H₄³⁺ as a kite: a lower bound from the local energy of a combination of Slater functions

An electron moves around these fixed nuclei, with positions (x, y, z) in bohr:
  1: charge 1 at (2.52, 0, 0)
  2: charge 1 at (−1.8, 0, 0)
  3: charge 1 at (−0.36, 1.44, 0)
  4: charge 1 at (−0.36, −1.44, 0)
E is the ground-state energy. In atomic units, without the constant repulsion between the nuclei, H = −∇²/2 + V, where V is the sum over the nuclei of −(charge)/(distance from the nucleus). Write Δ for ∇².
A variational calculation with many Gaussians gives E ≈ −1.8795 (computed). The task is to prove a lower bound without a basis set.

Terms that are alike share a coefficient, and are written as sums:
  Σ is over all the nuclei
  Σ_A is over nucleus 1
  Σ_B is over nucleus 2
  Σ_C is over nuclei 3 and 4
  Σ_K is over the pairs (2, 3) and (2, 4), 2.0 apart
  Σ_L is over the pair (3, 4), 2.9 apart
  Σ_M is over the pairs (1, 3) and (1, 4), 3.2 apart
  Σ_N is over the pair (1, 2), 4.3 apart
  Σ_T is over the triple (2, 3, 4)
  Σ_U is over the triple (1, 3, 4)
Inside a sum, a, b and d are the electron's distances from the first, second and third nucleus. So |∇a| = 1 and Δa = 2/a, and c = ∇a·∇b is the cosine of the angle between the directions to the two nuclei. Also r² = x² + y² + z².

For a positive function P, which may have cusps but no kink across a surface, the local energy of φ = P is
  W = Hφ/φ = V − ΔP/(2P).
For any state ψ, integration by parts gives ⟨ψ|H − W|ψ⟩ = ∫|∇ψ − ψ∇φ/φ|²/2 ≥ 0, so E ≥ inf W (Barta's inequality). If P is a linear combination of fixed functions, W ≥ a given bound is one linear constraint on the coefficients for each point, so the best bound comes from linear programs, and needs no integrals. Only a few constraints are active. Adding a multiple of f to P changes W at the rate ((V − W)f − Δf/2)/P. The sum of these rates, weighted by the active constraints' Lagrange multipliers, is the rate at which the best bound starts to change, so it gives the coefficient's sign. The exception is an f that outgrows P far away, as a negative coefficient would then make P negative. Limits are for ε → 0⁺. Where W diverges, the constraint is that its leading coefficient is not negative, and the rates are those of that coefficient. The rates use the printed coefficients. Multipliers and optimized values are only computed. The multipliers add up to 1, apart from those where W diverges, and negligible ones are left out. “Proved” means that P > 0 and W ≥ the bound were verified for all configurations by interval arithmetic on boxes, with 1/r as a coordinate far away, and with each pole bounded through its coefficient. Proved bounds are rounded down, and the gaps and their percentages come from the bounds and E as printed.

Far away, W tends to −k²/2 if P falls off as exp(−kr), so the bound can only approach E if k ≤ √(−2E) ≈ 1.94. Start with equal orbitals on all the nuclei, P = Σ(exp(−1.6a)). At a nucleus, W has a pole with coefficient 1.6/P minus the charge. For one nucleus of each kind:
  nucleus 1: P ≈ 1.013, coefficient 0.579
  nucleus 2: P ≈ 1.078, coefficient 0.484
  nucleus 3: P ≈ 1.054, coefficient 0.518
No pole is negative, and E ≥ −2.63 is proved, which leaves a gap of 0.75 to the computed E. W is lowest at (−0.5, 0, 0), 1.3 from nucleus 2, which is constraint (1).

Each new term comes from a scan of simple ones, with exponents and constants sized from the variational calculation. Every candidate in turn is added, with all the coefficients roughly optimized, and is set aside if that fails or makes them very large. One of the rest is picked by how close its bound comes to the computed E, with a penalty for a long formula. The other candidates shown are sampled afterwards, favouring those that gain, but leaving out any that beat it or nearly tie. Pairs of the candidates shown are tried too, though some may be skipped. A pair is kept only if it looks clearly better than those tried that include the term picked and have no tiny coefficient. The search also tries dropping a term that it added earlier. These tries are reported only when they are adopted.

Round 1. About 140 candidates are tried for a term βf, including these:
  f = Σ_A(a² exp(−1.6a)), Δf = Σ_A((6 − 9.6a + 2.56a²) exp(−1.6a)). It outgrows P far away, so β ≥ 0.
  f = Σ_K((a + b) exp(−0.8a − 0.8b)), Δf = Σ_K((2/a − 1.6(a + b)/a + 2/b − 1.6(a + b)/b − 3.2(1 + c) + 1.28(1 + c)(a + b)) exp(−0.8a − 0.8b)). It outgrows P far away, so β ≥ 0.
  f = Σ_L(ab exp(−1.5a − 1.5b)), Δf = Σ_L((2a/b + 2b/a − 6a − 6b + 2c + 4.5ab − 3ac − 3bc + 4.5abc) exp(−1.5a − 1.5b)).
  f = Σ_L(exp(−1.5a − 1.5b)), Δf = Σ_L((−3/a − 3/b + 4.5 + 4.5c) exp(−1.5a − 1.5b)).
  f = Σ_L(ab exp(−2a − 2b)), Δf = Σ_L((2a/b + 2b/a − 8a − 8b + 2c + 8ab − 4ac − 4bc + 8abc) exp(−2a − 2b)).
With all the coefficients optimized again:
  f | rate at (1) | best β | bound
  Σ_A(a² exp(−1.6a)) | 0.027 | 1.3 | −2.61
  Σ_K((a + b) exp(−0.8a − 0.8b)) | 1.3 | 0.88 | −2.29
  Σ_L(ab exp(−1.5a − 1.5b)) | 0.14 | 12 | −2.22
  Σ_L(exp(−1.5a − 1.5b)) | 0.086 | 8.9 | −2.43
  Σ_L(ab exp(−2a − 2b)) | 0.047 | 20 | −2.39
Keep Σ_L(ab exp(−1.5a − 1.5b)), so that P = Σ(exp(−1.6a)) + β Σ_L(ab exp(−1.5a − 1.5b)).
With β = 11, E ≥ −2.23 is proved, which leaves a gap of 0.35.

Round 2. About 140 candidates are tried for a term γf, including these:
  f = Σ_K(a² exp(−1.6b)), Δf = Σ_K((6 − 3.2a²/b + 2.56a² − 6.4ac) exp(−1.6b)). It outgrows P far away, so γ ≥ 0.
  f = Σ_N(a exp(−1.6b)), Δf = Σ_N((2/a − 3.2a/b + 2.56a − 3.2c) exp(−1.6b)). It outgrows P far away, so γ ≥ 0.
  f = Σ_T((a + b + d) exp(−0.54a − 0.54b − 0.54d)).
  f = z² exp(−3√(2 + r²)), Δf = (2 + 9r²z²/(2 + r²) + 3r²z²/((2 + r²)√(2 + r²)) − 21z²/√(2 + r²)) exp(−3√(2 + r²)).
  f = Σ_K(exp(−1.6a)/(3 + b)), Δf = Σ_K((−3.2/(a(3 + b)) + 2.56/(3 + b) − 2/(b(3 + b)²) + 3.2c/(3 + b)² + 2/(3 + b)³) exp(−1.6a)).
  f = Σ_K(exp(−1.6a)/(1 + b)), Δf = Σ_K((−3.2/(a(1 + b)) + 2.56/(1 + b) − 2/(b(1 + b)²) + 3.2c/(1 + b)² + 2/(1 + b)³) exp(−1.6a)).
  f = Σ_N(exp(−0.32a − 1.28b)), Δf = Σ_N((−0.64/a − 2.56/b + 0.1024(17 + 8c)) exp(−0.32a − 1.28b)).
With all the coefficients optimized again:
  f | best γ | bound
  Σ_K(a² exp(−1.6b)) | no gain (meaning under about 1% of what is left to gain)
  Σ_N(a exp(−1.6b)) | no gain
  Σ_T((a + b + d) exp(−0.54a − 0.54b − 0.54d)) | 0.23 | −2.20
  z² exp(−3√(2 + r²)) | −1.1 | −2.21
  Σ_K(exp(−1.6a)/(3 + b)) | 0.22 | −2.20
  Σ_K(exp(−1.6a)/(1 + b)) | 0.075 | −2.20
  Σ_N(exp(−0.32a − 1.28b)) | 1.5 | −2.19
Keep Σ_N(exp(−0.32a − 1.28b)), so that P = Σ(exp(−1.6a)) + β Σ_L(ab exp(−1.5a − 1.5b)) + γ Σ_N(exp(−0.32a − 1.28b)).
With γ = 1.5 and β = 9, E ≥ −2.19 is proved, which leaves a gap of 0.31.
At the optimum, the active constraints are:
  (1) (1.26, 0.64, 0), 1.4 from nucleus 1: multiplier 0.56
  (2) (−1.13, 0.86, 0), 0.96 from nucleus 3: multiplier 0.26
  (3) (−0.5, 1, 0), 0.46 from nucleus 3: multiplier 0.18

Round 3. About 140 candidates are tried for a term δf, including these:
  f = Σ_C(exp(−1.6a)/(3 + a)), Δf = Σ_C((−3.2/(a(3 + a)) + 2.56/(3 + a) − 2/(a(3 + a)²) + 3.2/(3 + a)² + 2/(3 + a)³) exp(−1.6a)).
  f = Σ_U(exp(−0.54a − 0.54b − 0.54d)).
  f = Σ_L(exp(−0.8a − 0.8b)), Δf = Σ_L((−1.6/a − 1.6/b + 1.28(1 + c)) exp(−0.8a − 0.8b)).
  f = Σ_L(exp(−1.28a − 0.32b) + exp(−0.32a − 1.28b)), Δf = Σ_L((−2.56/a − 0.64/b + 0.1024(17 + 8c)) exp(−1.28a − 0.32b) + (−0.64/a − 2.56/b + 0.1024(17 + 8c)) exp(−0.32a − 1.28b)).
  f = Σ_B(exp(−1.6a)), Δf = Σ_B((2.56 − 3.2/a) exp(−1.6a)).
With all the coefficients optimized again:
  f | rates at (1), (2), (3) | weighted sum | best δ | bound
  Σ_C(exp(−1.6a)/(3 + a)) | −0.027, −0.030, 0.16 | 0.0059 | no gain
  Σ_U(exp(−0.54a − 0.54b − 0.54d)) | 0.16, −0.0067, −0.00092 | 0.088 | no gain
  Σ_L(exp(−0.8a − 0.8b)) | 0.023, 0.028, 0.090 | 0.036 | 9.2 | −2.11
  Σ_L(exp(−1.28a − 0.32b) + exp(−0.32a − 1.28b)) | 0.012, 0.039, 0.33 | 0.076 | 3.4 | −2.13
  Σ_B(exp(−1.6a)) | −0.014, −0.070, −0.15 | −0.053 | −1.3 | −2.13
Keep Σ_L(exp(−0.8a − 0.8b)), so that P = Σ(exp(−1.6a)) + β Σ_L(ab exp(−1.5a − 1.5b)) + γ Σ_N(exp(−0.32a − 1.28b)) + δ Σ_L(exp(−0.8a − 0.8b)).
With δ = 10, γ = 7 and β = 2, E ≥ −2.12 is proved, which leaves a gap of 0.24.
At the optimum, the active constraints are:
  (1) (1.5, 0, 0), 1.0 from nucleus 1: multiplier 0.52
  (2) (−1.2, 1.2, 0), 0.87 from nucleus 3: multiplier 0.48

Round 4. So far k = 1.6. Try other values in P = Σ(exp(−ka)) + β Σ_L(ab exp(−1.5a − 1.5b)) + γ Σ_N(exp(−0.2ka − 0.8kb)) + δ Σ_L(exp(−0.5ka − 0.5kb)), optimizing the coefficients for each:
  k = 1.3: −2.172
  k = 1.5: −2.094
  k = 1.6: −2.114
  k = 1.8: −2.227
  k = 1.9: −2.316
Keep k = 1.5, so that P = Σ(exp(−1.5a)) + β Σ_L(ab exp(−1.5a − 1.5b)) + γ Σ_N(exp(−0.3a − 1.2b)) + δ Σ_L(exp(−0.75a − 0.75b)).
With δ = 10, γ = 5 and β = −0.9, E ≥ −2.1 is proved, which leaves a gap of 0.22.
At the optimum, the active constraints are:
  (1) (−1.3, 0.9, 0), 1.0 from nucleus 2: multiplier 0.94
  (2) (−0.52, 1.53, 0), 0.18 from nucleus 3: multiplier 0.06

Round 5. About 140 candidates are tried for a term ηf, including these:
  f = Σ_K((a − b) exp(−1.5a)), Δf = Σ_K((2/a − 2/b − 6 + 3b/a + 2.25a − 2.25b + 3c) exp(−1.5a)).
  f = x exp(−3√(5 + r²)), Δf = (9r²x/(5 + r²) + 3r²x/((5 + r²)√(5 + r²)) − 15x/√(5 + r²)) exp(−3√(5 + r²)).
  f = Σ_K(exp(−0.75a − 1.5b)), Δf = Σ_K((−1.5/a − 3/b + 2.8125 + 2.25c) exp(−0.75a − 1.5b)).
  f = Σ_N((a − b)² exp(−0.75a − 0.75b)), Δf = Σ_N((4(a − b)/a − 1.5(a − b)²/a − 4(a − b)/b − 1.5(a − b)²/b + 4(1 − c) + 1.125(1 + c)(a − b)²) exp(−0.75a − 0.75b)).
  f = Σ_M(a² exp(−1.5b)), Δf = Σ_M((6 − 3a²/b + 2.25a² − 6ac) exp(−1.5b)). It outgrows P far away, so η ≥ 0.
  f = Σ_B(exp(−1.5a)), Δf = Σ_B((2.25 − 3/a) exp(−1.5a)).
With all the coefficients optimized again:
  f | rates at (1), (2) | weighted sum | best η | bound
  Σ_K((a − b) exp(−1.5a)) | 0.40, 0.076 | 0.38 | 0.080 | −2.065
  x exp(−3√(5 + r²)) | −0.00014, 0.00024 | −0.00012 | −28 | −2.091
  Σ_K(exp(−0.75a − 1.5b)) | 0.063, 0.25 | 0.074 | 1.7 | −2.029
  Σ_N((a − b)² exp(−0.75a − 0.75b)) | 0.033, −0.095 | 0.025 | 1.5 | −2.067
  Σ_M(a² exp(−1.5b)) | 0.17, 14 | 1.0 | 0.036 | −2.077
  Σ_B(exp(−1.5a)) | −0.016, −0.13 | −0.023 | −0.79 | −2.073
Keep Σ_K(exp(−0.75a − 1.5b)), so that P = Σ(exp(−1.5a)) + β Σ_L(ab exp(−1.5a − 1.5b)) + γ Σ_N(exp(−0.3a − 1.2b)) + δ Σ_L(exp(−0.75a − 0.75b)) + η Σ_K(exp(−0.75a − 1.5b)).
With η = 1.7, δ = 8, γ = 8 and β = −13, E ≥ −2.033 is proved, which leaves a gap of 0.15.
At the optimum, the active constraints are:
  (1) (1.3, 0, 0), 1.2 from nucleus 1: multiplier 0.65
  (2) (−1.2, 1.2, 0), 0.87 from nucleus 3: multiplier 0.2
  (3) (0, 1.9, 0), 0.58 from nucleus 3: multiplier 0.13
  (4) (−0.5, 0, 0), 1.3 from nucleus 2: multiplier 0.02

Round 6. About 140 candidates are tried for a term ζf, including these:
  f = Σ_M(exp(−0.75a − 0.75b)/(a + b)), Δf = Σ_M((−1.5/(a(a + b)) − 1.5/(b(a + b)) + 1.125(1 + c)/(a + b) − 2/(a(a + b)²) − 2/(b(a + b)²) + 3(1 + c)/(a + b)² + 4(1 + c)/(a + b)³) exp(−0.75a − 0.75b)).
  f = Σ_M((a − b)² exp(−0.75a − 0.75b)), Δf = Σ_M((4(a − b)/a − 1.5(a − b)²/a − 4(a − b)/b − 1.5(a − b)²/b + 4(1 − c) + 1.125(1 + c)(a − b)²) exp(−0.75a − 0.75b)).
  f = Σ_M((b² − a²) exp(−4b)), Δf = Σ_M((8a²/b − 24b − 16a² + 16ac + 16b²) exp(−4b)).
  f = Σ_K(a exp(−1.5b)), Δf = Σ_K((2/a − 3a/b + 2.25a − 3c) exp(−1.5b)). It outgrows P far away, so ζ ≥ 0.
  f = Σ_L(ab exp(−2a − 2b)).
  f = Σ_L(ab exp(−0.75a − 0.75b)), Δf = Σ_L((2a/b + 2b/a − 3a − 3b + 2c + 1.125ab − 1.5ac − 1.5bc + 1.125abc) exp(−0.75a − 0.75b)). It outgrows P far away, so ζ ≥ 0.
With all the coefficients optimized again:
  f | rates at (1), (2), (3), (4) | weighted sum | best ζ | bound
  Σ_M(exp(−0.75a − 0.75b)/(a + b)) | 0.077, −0.0044, 0.0029, −0.0050 | 0.049 | 2.0 | −1.959
  Σ_M((a − b)² exp(−0.75a − 0.75b)) | −0.52, 0.0068, 0.40, −0.058 | −0.29 | −0.15 | −2.004
  Σ_M((b² − a²) exp(−4b)) | 0.0021, 0.77, 2.1, 0.17 | 0.43 | no gain
  Σ_K(a exp(−1.5b)) | −0.077, −0.31, 1.2, −0.21 | 0.040 | no gain
  Σ_L(ab exp(−2a − 2b)) | −0.0014, 0.000063, −0.000063, 0.0065 | −0.00078 | −24 | −2.019
  Σ_L(ab exp(−0.75a − 0.75b)) | 0.11, −0.024, −0.088, 0.013 | 0.056 | 0.49 | −2.014
Keep Σ_M(exp(−0.75a − 0.75b)/(a + b)), so that P = Σ(exp(−1.5a)) + β Σ_L(ab exp(−1.5a − 1.5b)) + γ Σ_N(exp(−0.3a − 1.2b)) + δ Σ_L(exp(−0.75a − 0.75b)) + η Σ_K(exp(−0.75a − 1.5b)) + ζ Σ_M(exp(−0.75a − 0.75b)/(a + b)).
With ζ = 2, η = 3, δ = 4, γ = 6 and β = 7, E ≥ −1.96 is proved, which leaves a gap of 0.081.
At the optimum, the active constraints are:
  (1) (−1.7, 1.4, 0.4), 1.4 from nucleus 3: multiplier 0.76
  (2) (0.3, 1.7, 0.6), 0.93 from nucleus 3: multiplier 0.24

Round 7. About 140 candidates are tried for a term κf, including these:
  f = Σ_L(exp(−0.75a − 0.75b)/(a + b)), Δf = Σ_L((−1.5/(a(a + b)) − 1.5/(b(a + b)) + 1.125(1 + c)/(a + b) − 2/(a(a + b)²) − 2/(b(a + b)²) + 3(1 + c)/(a + b)² + 4(1 + c)/(a + b)³) exp(−0.75a − 0.75b)).
  f = Σ_A(a² exp(−1.5a)), Δf = Σ_A((6 − 9a + 2.25a²) exp(−1.5a)). It outgrows P far away, so κ ≥ 0.
  f = Σ_K(ab exp(−1.5a − 1.5b)), Δf = Σ_K((2a/b + 2b/a − 6a − 6b + 2c + 4.5ab − 3ac − 3bc + 4.5abc) exp(−1.5a − 1.5b)).
  f = Σ_C(a exp(−4a)), Δf = Σ_C((2/a − 16 + 16a) exp(−4a)).
  f = Σ_N((a² − b²) exp(−3a)), Δf = Σ_N((−18a + 6b²/a + 9a² − 9b² + 12bc) exp(−3a)).
  f = Σ_N((b − a) exp(−1.5b)), Δf = Σ_N((−2/a + 2/b − 6 + 3a/b − 2.25a + 2.25b + 3c) exp(−1.5b)).
With all the coefficients optimized again:
  f | rates at (1), (2) | weighted sum | best κ | bound
  Σ_L(exp(−0.75a − 0.75b)/(a + b)) | −0.0033, −0.0050 | −0.0037 | −5.6 | −1.943
  Σ_A(a² exp(−1.5a)) | −0.0075, −0.0083 | −0.0077 | no gain
  Σ_K(ab exp(−1.5a − 1.5b)) | 0.031, 0.00072 | 0.024 | 2.0 | −1.926
  Σ_C(a exp(−4a)) | −0.018, −0.022 | −0.019 | −0.18 | −1.957
  Σ_N((a² − b²) exp(−3a)) | −0.000081, 0.0048 | 0.0011 | no gain
  Σ_N((b − a) exp(−1.5b)) | 0.12, 0.040 | 0.10 | 0.10 | −1.949
Keep Σ_K(ab exp(−1.5a − 1.5b)), so that P = Σ(exp(−1.5a)) + β Σ_L(ab exp(−1.5a − 1.5b)) + γ Σ_N(exp(−0.3a − 1.2b)) + δ Σ_L(exp(−0.75a − 0.75b)) + η Σ_K(exp(−0.75a − 1.5b)) + ζ Σ_M(exp(−0.75a − 0.75b)/(a + b)) + κ Σ_K(ab exp(−1.5a − 1.5b)).
With κ = 2, ζ = 3, η = 1.7, δ = 4.2, γ = 5.2 and β = 2.4, E ≥ −1.927 is proved, which leaves a gap of 0.048.

Round 8. About 140 candidates are tried for a term νf, including these:
  f = Σ_L(exp(−0.3a − 1.2b) + exp(−1.2a − 0.3b)), Δf = Σ_L((−0.6/a − 2.4/b + 0.09(17 + 8c)) exp(−0.3a − 1.2b) + (−2.4/a − 0.6/b + 0.09(17 + 8c)) exp(−1.2a − 0.3b)).
  f = Σ_N(exp(−1.5b)/(3 + a)), Δf = Σ_N((−3/(b(3 + a)) + 2.25/(3 + a) − 2/(a(3 + a)²) + 3c/(3 + a)² + 2/(3 + a)³) exp(−1.5b)).
  f = Σ_K(a exp(−1.5b)). It outgrows P far away, so ν ≥ 0.
  f = Σ_A(exp(−3a)), Δf = Σ_A((9 − 6/a) exp(−3a)).
  f = Σ_M(b² exp(−1.5a)), Δf = Σ_M((6 − 3b²/a + 2.25b² − 6bc) exp(−1.5a)). It outgrows P far away, so ν ≥ 0.
  f = Σ_N((a + b) exp(−0.75a − 0.75b)), Δf = Σ_N((2/a + 2/b − 6 − 1.5a/b − 1.5b/a + 1.125a + 1.125b − 3c + 1.125ac + 1.125bc) exp(−0.75a − 0.75b)). It outgrows P far away, so ν ≥ 0.
  f = y² exp(−3√(5 + r²)), Δf = (2 + 9r²y²/(5 + r²) + 3r²y²/((5 + r²)√(5 + r²)) − 21y²/√(5 + r²)) exp(−3√(5 + r²)).
With all the coefficients optimized again:
  f | best ν | bound
  Σ_L(exp(−0.3a − 1.2b) + exp(−1.2a − 0.3b)) | 5.2 | −1.913
  Σ_N(exp(−1.5b)/(3 + a)) | −3.7 | −1.924
  Σ_K(a exp(−1.5b)) | 0.070 | −1.925
  Σ_A(exp(−3a)) | −0.22 | −1.925
  Σ_M(b² exp(−1.5a)) | no gain
  Σ_N((a + b) exp(−0.75a − 0.75b)) | 0.10 | −1.926
  y² exp(−3√(5 + r²)) | 14 | −1.925
Keep Σ_L(exp(−0.3a − 1.2b) + exp(−1.2a − 0.3b)), so that P = Σ(exp(−1.5a)) + β Σ_L(ab exp(−1.5a − 1.5b)) + γ Σ_N(exp(−0.3a − 1.2b)) + δ Σ_L(exp(−0.75a − 0.75b)) + η Σ_K(exp(−0.75a − 1.5b)) + ζ Σ_M(exp(−0.75a − 0.75b)/(a + b)) + κ Σ_K(ab exp(−1.5a − 1.5b)) + ν Σ_L(exp(−0.3a − 1.2b) + exp(−1.2a − 0.3b)).
With ν = 5, κ = 3, ζ = 8, η = 4.4, δ = 0.06, γ = 15.9 and β = 9.9, E ≥ −1.914 is proved, which leaves a gap of 0.035.

In all, P = Σ(exp(−1.5a)) + 9.9 Σ_L(ab exp(−1.5a − 1.5b)) + 15.9 Σ_N(exp(−0.3a − 1.2b)) + 0.06 Σ_L(exp(−0.75a − 0.75b)) + 4.4 Σ_K(exp(−0.75a − 1.5b)) + 8 Σ_M(exp(−0.75a − 0.75b)/(a + b)) + 3 Σ_K(ab exp(−1.5a − 1.5b)) + 5 Σ_L(exp(−0.3a − 1.2b) + exp(−1.2a − 0.3b))
gives E ≥ −1.914. The gap is 1.8% of the binding energy, −E.